Four electrons on a ring with a lattice of two wells

Four electrons (ħ = m = 1) move in the continuum on a ring of circumference 8, with −4 ≤ x ≤ 4, in the potential v(x) = −cos(πx/2). They have the softened Coulomb repulsion w(r) = 1/√(r² + 1) along the chord r = (8/π)|sin(πΔx/8)|. E is the lowest singlet without flux. What does a flux Φ of half a quantum do?

Bounds, including those on w and one-electron levels, are rounded outwards (lower ones down, upper ones up). Gaps come from the printed numbers.

The lowest one-electron levels are:
Φ | orbital | free wavenumber | energy to first order in v | certified at least
0 | 1 | 0 | 0 + 0 | −0.330
0 | 2, 3 | ±(1/4)π | 0.308 + 0 ± 0.500 | −0.275, 0.686
0 | 4, 5 | ±(1/2)π | 1.234 + 0 ± 0 | 1.166, 1.494
0 | 6, 7 | ±(3/4)π | 2.776 + 0 ± 0 | 2.807, 2.846
½ | 1, 2 | ±(1/8)π | 0.077 + 0 ± 0 | −0.304, −0.304
½ | 3, 4 | ±(3/8)π | 0.694 + 0 ± 0 | 0.852, 0.852
Dropping w gives E ≥ −2 × 0.330 − 2 × 0.275 = −1.210, and w ≥ w(8/π) ≥ 0.365 for each of six pairs raises that to 0.980.

A preliminary trial state gives E ≤ 1.98. Bazley's inequality w ≥ P[P(w + c)⁻¹P]⁻¹P − c holds for any projection P and shift c > 0. If P keeps the orbital products with energy under the cutoff 1.98 + 6c, all others stay at or above 1.98, and a finite matrix gives the bound. Projected singly, the pairs in the orbitals (1,1,2,2), even or odd under exchange, would trade means for harmonic means:
pair | number | ⟨w⟩ | 1/⟨1/(w + 0.15)⟩ − 0.15
(1,1) even | 1 | 0.599 | 0.531
(1,2) odd | 3 | 0.603 − 0.214 ≈ 0.389 | 0.387
(1,2) even | 1 | 0.603 + 0.214 ≈ 0.817 | 0.787
(2,2) even | 1 | 0.609 | 0.535
First order is about −1.210 + 0.599 + 3 × 0.389 + 0.817 + 0.609 ≈ 1.982. The cutoff 2.88 keeps 40 singlets and gives 1.964. The best trial state's main configurations in the first eight orbitals have these uncertified weights.
orbitals | energy | in that matrix's lowest state | in the best trial state
(1,1,2,2) | −2 × 0.330 − 2 × 0.275 = −1.210 | 0.9958 | 0.9949
(1,2,3,4) | −0.330 − 0.275 + 0.686 + 1.166 = 1.247 | 0.0016 | 0.0018
(2,2,3,3) | −2 × 0.275 + 2 × 0.686 = 0.822 | 0.0009 | 0.0009
(1,2,2,5) | −0.330 − 2 × 0.275 + 1.494 = 0.614 | 0.0005 | 0.0007
(1,1,2,6) | −2 × 0.330 − 0.275 + 2.807 = 1.872 | 0.0003 | 0.0005
(1,1,4,4) | −2 × 0.330 + 2 × 1.166 = 1.672 | 0.0004 | 0.0004
(2,2,4,4) | −2 × 0.275 + 2 × 1.166 = 1.782 | 0.0002 | 0.0002
all others | – | 0.0003 | 0.0006

Rayleigh–Ritz gives upper bounds, and gaps are relative to w's effect, 3.18.
c | cutoff | states | lower | upper | gap | time
0.15 | 2.88 | 40 | 1.9640 | 1.9740 | 0.31% | 40 ms
0.5 | 4.98 | 106 | 1.9702 | 1.9729 | 0.085% | 50 ms
1 | 7.98 | 272 | 1.97203 | 1.97246 | 0.014% | 90 ms
2 | 13.98 | 849 | 1.972357 | 1.972403 | 0.0014% | 0.41 s
At the fixed cutoff 7.98, c = 0.05 gives 1.97146, c = 0.5 gives 1.97185, c = 1 gives 1.97203 and c = 1.1 gives only the omitted states' 7.98 − 6 × 1.1 = 1.38. Altogether 1.972357 ≤ E ≤ 1.972403.

The same method encloses the other states.
state | bound without w | main orbitals and weight | lower | upper | minus E
lowest triplet at Φ = 0 | −0.249 | (1,1,2,3), 95% | 2.871412 | 2.871450 | [0.899009, 0.899093]
lowest quintet at Φ = 0 | 1.247 | (1,2,3,4), over 99% | 4.158323 | 4.158335 | [2.185920, 2.185978]
lowest singlet at Φ = ½ | −1.216 | degenerate | 1.963426 | 1.963472 | [−0.008977, −0.008885]
lowest triplet at Φ = ½ | −0.060 | degenerate | 2.992339 | 2.992396 | [1.019936, 1.020039]
lowest quintet at Φ = ½ | 1.096 | degenerate | 4.0030307 | 4.0030404 | [2.0306277, 2.0306834]
The flux lowers the ground state by between 0.008885 and 0.008977. The ground state is a singlet at both fluxes.

Other repulsions give:
w | ground state at Φ = 0 | at Φ = ½ | shift
0.1/√(r² + 1) | singlet [−0.88923, −0.88921] | singlet [−0.89653, −0.89651] | [−0.00732, −0.00728]
0.25/√(r² + 1) | singlet [−0.41084, −0.41082] | singlet [−0.41836, −0.41834] | [−0.00754, −0.00750]
0.5/√(r² + 1) | singlet [0.38520, 0.38522] | singlet [0.37726, 0.37729] | [−0.00796, −0.00791]
1.5/√(r² + 1) | singlet [3.55276, 3.55287] | singlet [3.54257, 3.54271] | [−0.01030, −0.01005]